Quantum bond vibrations in a C₁₈H₁₄ skeleton with one four-membered ring and two six-membered rings

In a Su–Schrieffer–Heeger model without Coulomb terms, 18 π electrons in all, each of spin ½, move on 18 carbon atoms, bonded along 1–2–3–4–5–6–7–8–9–10–11–12–7, 5–8, 6–13–14–15–16–17–18–13. The one-electron matrix h has −t on each of the 20 bonds, and each t is the coordinate of its own untruncated oscillator, with the potential (t − 1)²/κ and the quantum ω. In units of an unstrained bond's hopping, κ = 0.5 and ω = 0.1. Enclose the ground energy E, counted from the free oscillators' zero-point energy.

Bounds are rounded outwards (lower ones down, upper ones up), and both terms of a bond's energy are rounded so as to lower it. The tables' gaps come from the printed numbers.

At t = 1, det(x + h) = (x − 1)²(x + 1)²(x¹⁴ − 18x¹² + 124x¹⁰ − 417x⁸ + 716x⁶ − 587x⁴ + 178x² − 4). The occupied Hückel levels are −2.548, −2.034, −1.741, −1.504, −1.196, −1.000, −1.000, −0.789, −0.156, which before rounding give −23.937. A Lewis structure that doubles 1–2, 3–4, 5–6, 7–12, 8–9, 10–11, 13–18, 14–15, 16–17, at t = 1.5, gives E ≤ −9·2.5 = −22.5.

At any geometry the electrons' energy is at least −tr|X|, with X = h − μ, and tr|X| ≤ tr(A + XA⁻¹X)/2 for every matrix A > 0. That is quadratic in the t's, so H lies above a set of softened harmonic oscillators. For μ = 0 and a diagonal A, each atom adds −A/2. A bond gains −ct², with c the mean of 1/A on its two atoms, and its ground energy is −c/(1 − κc) + (ω/2)(√(1 − κc) − 1).
A = 2, as in McClelland's bound, gives E ≥ −18·1 − 20(0.6667 + 0.0067) = −31.468. Better, take A = 1.4 on the one atom with one bond, 1.9 on the twelve atoms with two bonds and 2.3 on the five atoms with three bonds:
one bond of type 1–2: c = 165/266, 1 − κc = 367/532, energy −0.8992 − 0.0085
nine bonds of type 2–2: c = 10/19, 1 − κc = 14/19, energy −0.7143 − 0.0071
five bonds of type 2–3: c = 210/437, 1 − κc = 332/437, energy −0.6326 − 0.0065
five bonds of type 3–3: c = 10/23, 1 − κc = 18/23, energy −0.5556 − 0.0058
So E ≥ −(1·1.4 + 12·1.9 + 5·2.3)/2 − 1·0.9077 − 9·0.7214 − 5·0.6391 − 5·0.5614 = −31.2528.

From above, relaxing the bonds to t = 1 + κp, with p the bond order, moves the levels to −3.20, −2.68, −2.31, −1.97, −1.52, −1.34, −1.32, −1.13, −0.34, at an elastic cost of 3.864. From the unrounded levels, that determinant gives E ≤ −27.759, and mixing in states with one phonon and one electron–hole pair gives E ≤ −27.809 (40 ms). The unrounded levels' HOMO–LUMO gap goes from 0.312 to 0.687. The tables give upper minus lower bound relative to the upper bound's gain over Hückel, here 3.872. The choice A = |X|, with μ at the Fermi level, makes the inequality exact at one geometry. At the relaxed one its diagonal is 1.29, 1.82, 1.64, 1.72, 1.84, 1.76, 1.93, 1.91, 1.74, 1.74, 1.75, 1.73, 2.06, 1.70, 1.79, 1.73, 1.79, 1.70. The first two rows are worked above, and each later bound is a separate certificate with a full matrix A.
A | E ≥ | gap
a number | −31.468 | 94%
by number of bonds | −31.2528 | 89%
|X| with every t ≈ 1.30 | no bound: the oscillators are unstable | undefined
|X| at the relaxed geometry | −28.011 | 5.2%
optimized (10 ms) | −28.003 | 5.0%

At the relaxed geometry the comparison potential touches the true one and is convex, so for classical nuclei that geometry is the global minimum (to 10⁻⁶ in energy). The optimized A leaves frequencies of 0.48 to 0.89 times ω. Against the determinant it loses 0.244, 3.0% of that in the potential's minimum and 97.0% in zero-point energy, while the phonon admixture gains 0.050. Uncertified:
bonds | Hückel p | relaxed t | mean t in the lower bound
1–2 | 0.85 | 1.45 | 1.44
2–3 | 0.51 | 1.22 | 1.23
3–4 | 0.72 | 1.39 | 1.38
4–5 | 0.56 | 1.25 | 1.26
5–6 | 0.66 | 1.37 | 1.33
5–8 | 0.24 | 1.10 | 1.11
6–7 | 0.27 | 1.11 | 1.13
6–13 | 0.46 | 1.21 | 1.22
7–8 | 0.56 | 1.28 | 1.27
7–12 | 0.69 | 1.36 | 1.34
8–9 | 0.70 | 1.36 | 1.35
9–10 | 0.59 | 1.29 | 1.30
10–11 | 0.71 | 1.36 | 1.35
11–12 | 0.60 | 1.29 | 1.30
13–14, 13–18 | 0.58 | 1.30 | 1.29
14–15, 17–18 | 0.69 | 1.34 | 1.34
15–16, 16–17 | 0.65 | 1.33 | 1.32

one change | range of relaxed t | E ≥, relaxed A | E ≥, optimized A | E ≤ | gap
ω = 0.03 | as above | −27.836 | −27.835 | −27.775 | 1.6%
ω = 0.3 | as above | −28.512 | −28.452 | −27.895 | 14%
ω = 0.5 | as above | −29.014 | −28.867 | −27.968 | 22%
ω = 1 | as above | −30.267 | −29.818 | −28.111 | 41%
κ = 0.1 | 1.02 to 1.09 | −24.760 | −24.759 | −24.707 | 6.8%
κ = 0.2 | 1.04 to 1.17 | −25.577 | −25.574 | −25.480 | 6.1%
κ = 0.3 | 1.06 to 1.26 | −26.391 | −26.385 | −26.254 | 5.7%
κ = 1.2 | 1.18 to 2.12 | unstable | −33.675 | −33.329 | 3.7%
κ = 1.5 | 1.20 to 2.42 | unstable | −36.128 | −35.728 | 3.4%